Lowest level of a nonomino with free and hard walls

A B C D ·
E F G H I

In the union of these 9 unit squares, a particle has the energy ∫|∇ψ|² + ∮αψ², so that ∂ψ/∂n + αψ = 0 on the boundary. Here α = ∞ (hard, ψ = 0) along the top of ABCD; and α = 0 (free, or Neumann) on every other wall. Bound the lowest eigenvalue λ, in the continuum. How does λ respond to a change of one wall?

Bounds are rounded outwards (lower ones down, upper ones up). Gaps come from the printed bounds.

Along a straight run of squares, the energy per unit probability is at least the lowest level of an interval with the same length and end coefficients.

direction | runs | length | α at the ends | level ≥
along x | ABCD | 4 | 0, 0 | 0
along x | EFGHI | 5 | 0, 0 | 0
along y | AE, BF, CG, DH | 2 | 0, ∞ | 0.616
along y | I | 1 | 0, 0 | 0

No square's two runs are cheaper than I's, so slicing gives only λ ≥ 0.

From above, try a piecewise bilinear ψ with these corner values:

 0  0  0  0  0  ·
 4  4  5  7 11 16
 5  6  7 10 14 15

Summed over A to I, ∫|∇ψ|² = (96 + 124 + 226 + 526 + 16 + 30 + 76 + 150 + 76)/6 = 220 and ∫ψ² = (192 + 244 + 436 + 988 + 820 + 1104 + 1930 + 4044 + 7090)/36 = 468. So λ ≤ 55/117 ≤ 0.4701.

Hersch's method gives each shared edge its own number p, and adds p∫ψ² over that edge to the energy on one side and −p∫ψ² on the other, which changes nothing in total. Each square then separates into intervals with these Robin coefficients at their ends (α at walls), and λ is at least the lowest square's level. The table gives each interval's two coefficients and its ground state, with rounded constants and coordinates measured within the square, and adds up the exact levels, each rounded down.

square | x ends: ground state | y ends: ground state | level ≥
A | (0, −0.18): cosh(0.437x) | (−0.78, ∞): sin(0.795(1−y)) | −0.192 + 0.631 = 0.439
B | (0.18, −0.32): cosh(0.455x + 0.42) | (−0.78, ∞): sin(0.795(1−y)) | −0.208 + 0.631 = 0.423
C | (0.32, −0.4): cosh(0.462x + 0.85) | (−0.78, ∞): sin(0.795(1−y)) | −0.214 + 0.631 = 0.417
D | (0.4, 0): cos(0.593(1−x)) | (−0.97, ∞): sin(0.299(1−y)) | 0.351 + 0.089 = 0.440
E | (0, −0.18): cosh(0.437x) | (0, 0.78): cos(0.783y) | −0.192 + 0.613 = 0.421
F | (0.18, −0.31): cosh(0.441x + 0.43) | (0, 0.78): cos(0.783y) | −0.195 + 0.613 = 0.418
G | (0.31, −0.38): cosh(0.438x + 0.88) | (0, 0.78): cos(0.783y) | −0.193 + 0.613 = 0.420
H | (0.38, −0.49): cosh(0.554x + 0.84) | (0, 0.97): cos(0.851y) | −0.308 + 0.723 = 0.415
I | (0.49, 0): cos(0.648(1−x)) | (0, 0): 1 | 0.419

Hence λ ≥ 0.415, set by H. Subdividing tightens this. Each row below uses the optimal p on its grid for the lower bound, and Rayleigh–Ritz with piecewise biquadratic functions for the upper one. Graded parts grow as 1:3:5:… from both ends.

parts per side | numbers p | functions | lower | upper | gap/upper | time
1 | 11 | 42 | 0.420 | 0.437 | 3.9% | 8 ms
2 equal | 58 | 156 | 0.4268 | 0.4341 | 1.7% | 20 ms
4 graded | 260 | 600 | 0.4309 | 0.4330 | 0.48% | 30 ms
8 graded | 1096 | 2352 | 0.43220 | 0.43273 | 0.12% | 90 ms
16 graded | 4496 | 9312 | 0.43255 | 0.43269 | 0.032% | 0.4 s

With a single wall changed, the same two methods give these enclosures of λ, for five of the six walls.

wall | α | lower | upper
right of I | 0 → ∞ | 0.6964 | 0.6965
bottom of EFGHI | 0 → ∞ | 2.467 | 2.468
right of D | 0 → ∞ | 0.633 | 0.650
top of I | 0 → ∞ | 0.7273 | 0.7295
left of AE | 0 → ∞ | 0.4579 | 0.4583